CH₃ torsion in methacryloyl fluoride: the A–E splitting

The CH₃ group of methacryloyl fluoride (SMILES C=C(C)C(=O)F), with the dihedral O–C–C–C(also bonded to H and H) near 180°, turns about its C–C bond. In cm⁻¹, on 2π-periodic functions,

H = −5.42 d²/dφ² + V, V = 623(1 − cos 3φ)/2.

V was fitted to MP2/def2-TZVP energies along a relaxed scan, and F = 5.42 comes from the reduced moment of inertia; the rounded numbers define H.

H mixes the waves exp(imφ) only within a class of m modulo 3. Let E_A and E_E be the lowest levels for m ≡ 0 and m ≡ 1, and bound δ = E_E − E_A. All claims are about this model, not about experiment.

Bounds, including derived ones, are rounded outwards (lower ones down, upper ones up). Widths, ratios and the difference of two Ritz values come from the printed numbers.

With c = cos 3φ, V = 311.5 − 311.5c ≥ 0. The positive function exp(bc) has local energy Hψ/ψ = V + 48.78(bc − b²(1 − c²)). At b = 1.66 that is 177.0818 − 230.5252c + 134.4182c², least at c = 0.857, so by Barta's inequality both levels are at least 78.24.

In plane waves the diagonal is 5.42m² + 311.5, and m is coupled to m ± 3 by −155.75. For E_E keep the 5 waves m = −5, −2, 1, 4, 7, whose diagonal entries are 447, 333.18, 316.92, 398.22, 577.08. The lowest eigenvector of this block is about (0.250, 0.577, 0.659, 0.393, 0.125), and gives E_E ≤ 87.68.

Since V ≥ 0 and E_E ≤ 87.7, on the omitted waves H − E_E is at least the diagonal matrix 5.42m² − 87.7, which is 259.18 at m = −8 and 454.3 at m = 10, and larger beyond. Eliminating them (a Schur complement) therefore takes at most Σₘ H_am H_mb/(5.42m² − 87.7) from the block, as a matrix in a and b. The corners lose 155.75²/259.18 = 93.595 at m = −5 and 155.75²/454.3 = 53.397 at m = 7. With 78.97 subtracted from its diagonal, the lowered block has the positive pivots 274.4, 165.8, 91.66, 54.59, 0.31. So E_E ≥ 78.97.

Keeping more waves of least |m| in each class gives:

waves | E_A | E_E | δ | width/final δ | time
1 | ≤ 311.5 | ≤ 317.0 | no bound | – | 2 ms
3 | [−68, 115] | [−1056, 118] | [−1171, 186] | 1500000 | 8 ms
5 | [81.38, 86.70] | [78.97, 87.68] | [−8, 7] | 16000 | 20 ms
7 | [83.94, 84.11] | [83.89, 84.19] | [−0.22, 0.25] | 510 | 30 ms
9 | [83.9936, 83.9961] | [83.9938, 83.9993] | [−0.0023, 0.0057] | 8.7 | 40 ms
11 | [83.994186, 83.994206] | [83.995094, 83.995148] | [0.000888, 0.000962] | 0.081 | 70 ms
13 | [83.994189138, 83.994189226] | [83.99510352, 83.99510381] | [0.00091429, 0.00091468] | 0.00043 | 100 ms
15 | [83.9941891486, 83.9941891489] | [83.9951035580, 83.9951035590] | [0.0009144091, 0.0009144104] | 1.4×10⁻⁶ | 100 ms

With 1 wave the omitted floor, 48.78 at |m| = 3, is not above the rounded upper bound 311.5, so E_A has no Schur bound. Barta's bound misses E_A by 5.8, or 6300 times δ, and the Schur bound overtakes it with 5 waves. The two levels' brackets separate with 11 waves. The difference of two Ritz values is no bound: with 9 waves it is 0.0032. For methacryloyl fluoride the splitting is 27.413 to 27.414 MHz, 0.000169 of the free rotor's value 5.42 cm⁻¹.

Changing one thing at a time:

change | waves | E_A | δ | lower end/0.0009144091
CD₃ (F = 2.78) | 19 | [60.818, 60.819] | [2.735×10⁻⁶, 2.736×10⁻⁶] | 0.00299
CT₃ (F = 1.91) | 21 | [50.644, 50.645] | [4.076×10⁻⁸, 4.077×10⁻⁸] | 4.46×10⁻⁵
coefficient 623 lowered to 530 | 13 | [77.212, 77.213] | [0.002443, 0.002444] | 2.67
coefficient 623 raised to 720 | 15 | [90.544, 90.545] | [0.0003504, 0.0003505] | 0.383

Here H is Mathieu's operator with q = 623/48.78 ≈ 12.7716. The deep-well formula 292.68·√(2/π)·q^(3/4)·exp(−4√q) gives 0.0009768, which is 1.07 times the certified 0.0009144091.

Gaps and ratios use the printed bounds unless stated. Intermediate decimals and uncertified values are each rounded from full precision. The final splitting is the row with 15 waves.